Moment bounds for a linear bridge between formally t₂g¹ and t₂g⁵ ions

The cluster has eight orbitals and 10 electrons, with model parameters in eV:
- ion A: orbitals xz, yz and xy at ε = −0.6, with xy raised by 1; U = 5, J = 0.8
- ligand L: orbitals x and y at ε = −6; U = 4, J = 1.2
- ion B: orbitals xz, yz and xy at ε = −14, with yz raised by 1; U = 5, J = 0.8
Each atom has Σ εᵢnᵢ + U Σ nᵢ↑nᵢ↓, plus Kanamori's (U − 5J/2)nᵢnⱼ − 2J Sᵢ·Sⱼ + J(c†ᵢ↑c†ᵢ↓cⱼ↓cⱼ↑ + h.c.) for each pair of its orbitals. The hopping −t Σσ (c†ᵢσ cⱼσ + h.c.) has t = 0.4 for A(xz)–L(x), A(yz)–L(y), B(xz)–L(x) and B(yz)–L(y).

E(S) is this finite model's lowest energy with total spin S, measured from −47.6 eV, the rounded minimum without hopping. Do high-degree operators on single atoms or bilinears between atoms give the better lower bound?

Bounds are rounded outwards (lower ones down, upper ones up). Gaps and percentages come from the printed numbers, and those marked ≤ are rounded up.

Writing n(s) for n electrons with spin s, the interacting atoms have these lowest energies at and near their fillings:
- A: 0(0) at 0; 1(1/2) at −0.6; 2(0) at 3; 2(1) at 1.4
- L: 2(0) at −9.2; 2(1) at −11.6; 3(1/2) at −12; 4(0) at −12
- B: 4(0) at −34.4; 4(1) at −35.4; 5(1/2) at −35; 6(0) at −31

Without hopping, a lowest state has 1(1/2) on A, 4(0) on L and 5(1/2) on B, at −0.6 − 12 − 35. With it, numerical eigenvectors give E(0) ≤ −0.2175, E(1) ≤ −0.2144, E(2) ≤ 1.2343 and E(3) ≤ 7.0163. For certified lower bounds we minimize ⟨H⟩ over symmetric moments that make ⟨X†Y⟩ positive semidefinite for X and Y in one list for the whole cluster, in a state annihilated by Σnᵢ − 10 and by the total Sᶻ − S and S⁺. The list always has 1, c, c† and the bilinears within each atom.

One route adds the bilinears between atoms, which gives the D, Q and G conditions. The other makes each interacting atom's density matrix positive, and adds the spin-½ parts of its cubic operators c†cc and quintic ones c†c†ccc, with adjoints, in which just one orbital, a hopping one, appears an odd number of times. For example, with A's orbitals numbered in order, the commutator of c₁↑ with that atom's energy is −0.6c₁↑ + 5n₁↓c₁↑ + 2.6n₂↑c₁↑ + 3.4n₂↓c₁↑ − 0.8S⁻₂c₁↓ + 0.8c†₁↓c₂↓c₂↑ + 2.6n₃↑c₁↑ + 3.4n₃↓c₁↑ − 0.8S⁻₃c₁↓ + 0.8c†₁↓c₃↓c₃↑. Spin dressing adds Sᶻc↑ + S⁻c↓, with an ion's spin and another atom's hopping electron.

constraints | moments for each S | seconds | E(0) ≥ | E(1) ≥ | gap/|E(0)|
atomic density matrices | 185, 383 | 0.3 | −0.454 | −0.336 | 109%
those + cubic | 467, 947 | 1.1 | −0.2808 | −0.2199 | 29%
those + cubic + quintic | 2609, >3600 | 8.6 | −0.2772 | not solved | 27%
DQG | 280, 678 | 1.1 | −0.2213 | −0.2148 | 1.7%
DQG + atomic density matrices | 341, 803 | 1.4 | −0.2200 | −0.2147 | 1.1%
both routes | 2693, >3600 | 12 | −0.2194 | not solved | 0.87%
both + spin dressing | 3051, >3600 | 13 | −0.2190 | not solved | 0.69%

For the singlet, which hopping takes down to −0.218 eV, the atomic route leaves 16 times the gap that DQG does. The trial states put the triplet 3.1 meV above the singlet, and the table proves at least 2.8 meV. These are some uncertified optimal moments for S = 0, each rounded on its own, where a hop is Σσ (c†c + h.c.).

mean of | first row | with cubic | DQG | last row | trial state, symmetrized
electrons in A(xz) | 0.199 | 0.442 | 0.155 | 0.089 | 0.063
electrons in A(yz) | 1.000 | 0.671 | 0.925 | 0.984 | 1.008
electrons in A(xy) | 0.000 | 0.000 | 0.0003 | 0.0002 | 0.0002
electrons in L(x) | 1.922 | 1.948 | 1.940 | 1.941 | 1.941
electrons in L(y) | 1.879 | 1.936 | 1.976 | 1.979 | 1.981
electrons in B(xz) | 1.988 | 1.992 | 1.994 | 1.997 | 1.997
electrons in B(yz) | 1.012 | 1.011 | 1.011 | 1.010 | 1.010
electrons in B(xy) | 2.000 | 2.000 | 2.000 | 2.000 | 2.000
spin squared on A | 0.999 | 0.870 | 0.818 | 0.811 | 0.810
spin squared on B | 0.750 | 0.749 | 0.749 | 0.746 | 0.746
hop A(xz)–L(x) | 0.749 | 0.562 | 0.632 | 0.651 | 0.657
hop A(yz)–L(y) | 0.677 | 0.463 | 0.235 | 0.203 | 0.188
hop L(x)–B(xz) | 0.062 | 0.040 | 0.034 | 0.027 | 0.027
hop L(y)–B(yz) | 0.673 | 0.324 | 0.203 | 0.204 | 0.203
spin product of A and B | −0.800 | −0.766 | −0.752 | −0.749 | −0.749

Scaling every hopping changes the comparison as follows.

S | factor | E(S) ≤ | with cubic | gap | DQG | gap
0 | 0.25 | −0.013766 | −0.0177 | 29% | −0.013799 | 0.24%
0 | 0.5 | −0.05493 | −0.0707 | 29% | −0.05529 | 0.66%
0 | 2 | −0.8415 | −1.071 | 27% | −0.8727 | 3.7%
0 | 4 | −3.0811 | −3.569 | 16% | −3.1484 | 2.2%
1 | 0.25 | −0.013753 | −0.013786 | ≤0.24% | −0.013756 | ≤0.03%
1 | 0.5 | −0.054721 | −0.05511 | 0.71% | −0.054739 | ≤0.04%
1 | 2 | −0.8004 | −0.8604 | 7.5% | −0.8030 | 0.32%
1 | 4 | −2.6695 | −2.972 | 11% | −2.6807 | 0.42%